A bulk donor with spin–orbit coupling along one axis, in a Zeeman field

In effective atomic units, H = ½p² + 1.5σ_yp_z − σ_z − 1/r, with Pauli matrices σ. Enclose E, the lowest level with L_z = m = 1 and odd parity under z → −z combined with σ_z, in the 3D continuum.

Bounds, including intermediate ones, are rounded outwards (lower ones down, upper ones up). Gaps and percentages come from the printed numbers.

Without the attraction, H₀ has the lowest band ½p² − √((1.5p_z)² + 1²). At its minimum the spin makes an angle with the field whose cosine is 4/9, and the energy is E₀ = −1.5²/2 − 1²/4.5 = −97/72.

Absorbing the coupling into a matrix gauge field costs at most 2.25/2, so the diamagnetic inequality at m = 1 gives E ≥ −0.125 − 1.125 − 1 = −2.25. Giving 0.13p² to the attraction puts its lowest level in this sector, n = 2, at −0.125/0.26. Then the band of H₀ − 0.13p² starts at −1.5²/1.48 − 0.74·1²/4.5 ≥ −1.6848. Together, E ≥ −2.1656. From above, the trial function r e^(−λr) with nℓ, spin = 2p, ↓ has ⟨H⟩ = 0.5λ² − 0.5λ + 1, and λ = 0.5 gives E ≤ 0.875.

To prove E ≥ ε, show that H − ε has no negative eigenvalue. For a share t of the kinetic energy, write H − ε = [t(p² + λ²)/2 − 1/r] + W. The bracket is diagonal in the Sturmians, which are Coulomb functions with the common exponent λ and ⟨1/r⟩ = 1. Its entries are tλn − 1, with n = radial nodes + ℓ + 1, so only the first few are negative. If W ≥ 0, then W ≥ WP(PWP)⁻¹PW for any projector P (Aronszajn), and with P on a few Sturmians that leaves a finite matrix. For one function φ, with w = ⟨s, Wφ⟩ on each Sturmian s, the determinant changes sign, so that one negative eigenvalue is lifted, if ⟨φ, Wφ⟩ + Σw²/(tλn − 1) < 0. Sturmians left out of a table have w = 0.

Take t = 0.2, λ = 1.8 and ε = −1.91. Then the band of H₀ − 0.1p² starts at −1.5²/1.6 − 0.8·1²/4.5 ≥ −1.58403. That is at least ε + tλ²/2 = −1.586, so W ≥ 0. For the single Sturmian φ with nℓ, spin = 2p, ↓,
  Wφ = [2.88/r + 0.29 + 1.5σ_yp_z − σ_z]φ.
The table has each operator's element between s and φ at λ = 1. By scaling, w is their sum with the weights 0.29/1.8 ≈ 0.16111, 1.5 and −1/1.8 ≈ −0.55556, plus 2.88 for s = φ.
s (nℓ, spin) | overlap | σ_yp_z | σ_z | w | tλn − 1 | w²/(tλn − 1)
2p, ↓ | 2 | 0 | −2 | 4.313 | −0.28 | −66.44
3p, ↓ | −1 | 0 | 1 | −0.7167 | 0.08 | 6.421
3d, ↑ | 0 | 1 | 0 | 1.500 | 0.08 | 28.13
The last column and ⟨φ, Wφ⟩ = 4.313 add up to −28 < 0. That lifts the bracket's only negative entry, so E ≥ −1.91.

Now P takes all Sturmians with n ≤ N. The upper bound is Rayleigh–Ritz's in the same shells, with its own λ, and both are checked in interval arithmetic.
N | functions | λ | t | lower | upper | gap/binding | seconds, given λ
2 | 1 | 1.8 | 0.2 | −1.91 | 0.9 | 22 | 0.009
3 | 3 | 1.6 | 0.19 | −1.82 | −1.10 | 5.6 | 0.009
4 | 6 | 1.6 | 0.15 | −1.71 | −1.21 | 3.9 | 0.009
6 | 15 | 1.6 | 0.11 | −1.61 | −1.36 | 1.9 | 0.01
8 | 28 | 1.6 | 0.085 | −1.548 | −1.430 | 0.91 | 0.01
11 | 55 | 1.6 | 0.069 | −1.509 | −1.463 | 0.36 | 0.01
15 | 105 | 1.6 | 0.059 | −1.4820 | −1.4743 | 0.060 | 0.02
21 | 210 | 1.6 | 0.057 | −1.47665 | −1.476377 | 0.0021 | 0.05
29 | 406 | 1.6 | 0.057 | −1.4764781 | −1.4764756 | 1.9e-5 | 0.2
36 | 630 | 1.6 | 0.057 | −1.476476729 | −1.476476698 | 2.4e-7 | 0.4
The binding energy obeys 0.129254475 ≤ E₀ − E ≤ 0.129254507, and relative gaps use its lower end. The earlier lower bounds fall short of the best upper one by 598% (diamagnetic inequality), 533% (shared kinetic energy) and 335% (one-function projection).

Perturbation theory from −1/8 adds 1 at first order, and −1.125 (ℓ = 2) at second order. Its total, −0.25, is above the best upper bound by 949% of the binding energy.

Keeping only the lowest angular momenta, at N = 21 and the same λ, with t searched afresh:
max ℓ | its weight in ψ at N = 36 (uncertified) | lower | upper
1 | 0.0147 | −1.90 | 0.9
2 | 0.1425 | −1.82 | −1.10
3 | 0.0737 | −1.70 | −1.22
4 | 0.2276 | −1.66 | −1.31
5 | 0.0812 | −1.61 | −1.37

The best Ritz function's moments (uncertified), with the first trial's in brackets, are ⟨1/r⟩ ≈ 0.254 (0.250), ⟨r⟩ ≈ 4.86 (5.00), ⟨σ_yp_z⟩ ≈ −1.19 (0) and ⟨σ_z⟩ ≈ 0.454 (−1.00).

Varying a factor on the coupling:
factor | E₀ | binding at least | at most
0.3 | −1 | 0.06104 | 0.06105
0.7 | −1.005 | 0.12314 | 0.12315
1 | −97/72 | 0.12925 | 0.12926
1.4 | −2.318 | 0.1258 | 0.1269
So the binding energy isn't monotonic in it.

The sector's lowest level of H + gσ_z is concave in g, and its slope is the mean ⟨σ_z⟩. So the chords between lower bounds at ±g and E ≤ −1.476476698 enclose that mean.
g | lower at g | lower at −g | mean ≥ | ≤
0.3 | −1.360748863 | −1.633147463 | 0.38 | 0.53
0.03 | −1.463059307 | −1.490303932 | 0.447 | 0.461
0.003 | −1.475116545 | −1.477841011 | 0.4533 | 0.4548